Zero-point energy of ²⁷Al¹¹B from local energies

The ³Σ⁻ state of ²⁷Al¹¹B, not rotating and with electron spin ignored, is modelled in cm⁻¹ on the whole line by

H = −4.851 d²/dx² + V, V = 17690y² + 400y⁴, y = 1 − e⁻ˣ < 1.

Here x = 1.5(r − 2.045) for a bond length r in Å, and the reduced mass 7.8189 u gives the kinetic coefficient K = 4.851. V was fitted to B3LYP/def2-TZVPP energies from 1.76 to 2.58 Å (rms error 4 cm⁻¹ about its unrounded minimum) and made to keep a single well outside that range; the rounded numbers define H.

Enclose the lowest eigenvalue E₀, and test the spectroscopic formulas for ²⁷Al¹¹B against it. All claims are about this model, not about experiment.

Bounds, including any figure marked "at least", are rounded outwards (lower ones down, upper ones up). Slacks and percentages come from the printed numbers.

Expanding, V = 17690(x² − x³ + 0.6059x⁴ + …). Perturbation theory then gives levels Y₀₀ + ωₑ(v + ½) − ωₑxₑ(v + ½)², with ωₑ = 2√(4.851·17690) = 585.881182, ωₑxₑ = 4.686466 and Dunham's constant Y₀₀ = 0.041133.

A Morse curve D(y − η)² has levels (2v + 1)√(KD)(1 − η) − K(v + ½)². With D = 17697 and η = 0, V minus that curve is about −7y² + 400y⁴, which is at least −0.04 (lowest at y = 0.094). So

E₀ ≥ √(4.851·17697) − 4.851/4 − 0.04 ≥ 291.745.

For A = d/dx + W(y), H = K A†A + U with U = V − KW² + K(1 − y)dW/dy, so E₀ ≥ min U. A linear W repeats the Morse comparison. A term wy² in W keeps U bounded below for |w| < √(400/4.851) = 9.08. Take

W = −0.5 + 60.4y,
U ≈ 291.7876 − 7.224y² + 400y⁴.

U has minima 291.7550 at y = −0.095 and 291.7550 at y = 0.095, so E₀ ≥ 291.755. That removes 15% of the Morse bound's slack. It is still 0.055 under the best upper bound below, 291.809600. In an uncertified grid solution the discarded K⟨A†A⟩ accounts for 2.7×10⁻⁵ cm⁻¹, and the rest is the mean of U above the bound.

From above, take φ = exp(−59.9x − 60.4e⁻ˣ). Integrating by parts, 120.8⟨yⁿ⁺¹⟩ = (1 − n)⟨yⁿ⟩ + n⟨yⁿ⁻¹⟩, so ⟨y⟩ = 0.008278, ⟨y²⟩ = 0.008278145695, ⟨y³⟩ = 6.853×10⁻⁵ and ⟨y⁴⟩ = 0.000204449. The kinetic energy is 4.851·59.9/2, and

E₀ ≤ ⟨H⟩ ≈ 145.2874500 + 146.4403974 + 0.0817794, at most 291.809627.

The local energy Hφ/φ ≈ 291.79 − 7.224y² + 400y⁴ has variance σ² = 0.043986. Also V ≥ 17700y² − 1, which puts E₁ above 867.1. Temple's inequality, E₀ ≥ ⟨H⟩ − σ²/(E₁ − ⟨H⟩), then lowers ⟨H⟩ by 0.043986/(867.1 − 291.809627) ≈ 0.0000765, to E₀ ≥ 291.809550.

Now multiply φ by a polynomial F(y). Any positive ψ gives Barta's bound E₀ ≥ min Hψ/ψ, which is the factorization with W = −ψ′/ψ; a linear program chooses F for it. Temple's bound uses the F of lowest energy (Ritz's). Each slack is the distance below 291.809600, relative to the anharmonic shift |E₀ − ωₑ/2| = 1.13.

degree ≤ | Barta | slack | Temple | slack | Ritz (upper) | time
0 | 291.755 | 4.8% | 291.809550 | 0.0044% | 291.809627 | 200 ms
2 | barely better | – | 291.809574 | 0.0023% | 291.809608 | 400 ms
4 | barely better | – | 291.809598 | 0.00018% | 291.809600 | 500 ms
6 | 291.8083 | 0.12% | 291.809599 | 8.8×10⁻⁵% | 291.809600 | 700 ms
8 | 291.809564 | 0.0032% | 291.809599 | 8.8×10⁻⁵% | 291.809600 | 1.3 s

Barta's certificate for degree ≤ 6 is F = 1 + 0.000188y − 0.002132y² + 0.0022y³ − 0.17y⁴ − 0.128y⁵. Its local energy dips to 291.80836 at y = −0.177, 291.80831 at y = −0.011 and 291.80832 at y = 0.139, while φ has an rms width of 0.091 in y. Sturm's theorem shows that neither F nor (H − 291.8083)(Fφ)/φ has a root with y ≤ 1.

Barta's bound passes Temple's for φ alone at degree 8. For ²⁷Al¹¹B the best enclosure is 291.809599 ≤ E₀ ≤ 291.809600 cm⁻¹. Hence ωₑ/2 = 292.94 is too high by at least 1.1, ωₑ/2 − ωₑxₑ/4 = 291.7690 is too low by at least 0.040 and ωₑ/2 − ωₑxₑ/4 + Y₀₀ = 291.810108 is too high by at least 0.00050.

Gaps and ratios use the printed bounds unless stated. Intermediate decimals and uncertified values are each rounded from full precision. The final lower bound is the table's at degree 6, and the worked certificates are lower rungs.